Temple and Schur bounds for Mn₃ as a triangle

Sites 1, 3 are Mn³⁺ (s = 2); site 2 is Mn²⁺ (s = 5/2). H = Σ J Sᵢ·Sⱼ over 3 bonds (model values, cm⁻¹):
J = 11 on 1–3
J = 4 on 2–3
J = 3 on 1–2
Bound E(S), the lowest energy of total spin S, and find the ground state's spin.

Bounds are rounded outwards (lower ones down, upper ones up), and the terms of Schur's sum are rounded up. Errors and differences come from the printed numbers.

With S(…) summing spins, H is H₀ = 11 S₁·S₃ + 3 S(1,3)·S₂ plus V = S₂·S₃. If S(1,3) has spin a, H₀ has Kambe's levels ε = 4 a(a+1) + 1.5 S(S+1) − 79.125. Also S₂·S₃ ≥ −2×(5/2 + 1) = −7.

By Weyl, a sector's nth level is at least its nth ε − 7; ρ is this bound for n = 2. Its first Kambe state has ⟨H⟩ = η ≥ E, where each bond of V adds J × projection factors × the dot product of the groups it joins. V's squared elements w to other states follow from 6j symbols, and only nonzero ones are listed. Temple gives E ≥ η − Σw/(ρ − η) if η < ρ. The Schur complement gives E ≥ L if L < ρ and Σ w/(ε − 7 − L) ≤ η − L.

S = 3/2, 4 multiplets: a = 1 at ε = −65.5, 2 at −49.5, 3 at −25.5, 4 at 6.5.
  η = −65.5 + 1×(1/2)×(−7/2) = −67.25, and ρ = −56.5.
  To a = 2 at −49.5: w = 441/80 = 5.5125
  Temple: E ≥ −67.25 − 5.5125/10.75 ≥ −67.763.
  Schur: L = −67.741 works, as 5.5125/11.241 ≤ 0.4904 ≤ 0.491.

S = 5/2, 5 multiplets: a = 0 at ε = −66, 1 at −58, 2 at −42, 3 at −18, …
  η = −66 + 0 = −66, and ρ = −65.
  To a = 1 at −58: w = 35/2 = 17.5
  Temple: E ≥ −66 − 17.5/1 ≥ −83.500, worse than Weyl's −73.
  Schur: L = −69.714 works, as 17.5/4.714 ≤ 3.7124 ≤ 3.714.

Diagonalization certifies −67.61114 ≤ E(3/2) ≤ −67.61113. Errors from that upper end, relative to η − E ≈ −67.25 + 67.61113 = 0.36113, with Schur and Ritz keeping the lowest Kambe states exactly:
  Weyl: ≥ −72.5 (1354%)
  Temple: ≥ −67.763 (42%)
  1 state: ≥ −67.741 (36%), ≤ −67.25 (100%)
  2 states: ≥ −67.61131 (0.050%), ≤ −67.6089 (0.62%)
  3 states: ≥ −67.61114 (<0.01%), ≤ −67.61113 (<0.01%)
With the true second level, about −52.051, in place of ρ, Temple's formula would give −67.25 − 5.5125/15.199 ≈ −67.6127, an error of 0.43%.

For other spins Weyl gives E(1/2) ≥ −61 from a = 2, E(7/2) ≥ −54.5 from a = 1, E(9/2) ≥ −25 from a = 2, and no less for the rest. That leaves S = 3/2 and 5/2 open. With every sector diagonalized, E(5/2) ≤ −67.9473 and any other spin has E ≥ −67.61114, so 5/2 is lowest, by at least 0.33616 cm⁻¹.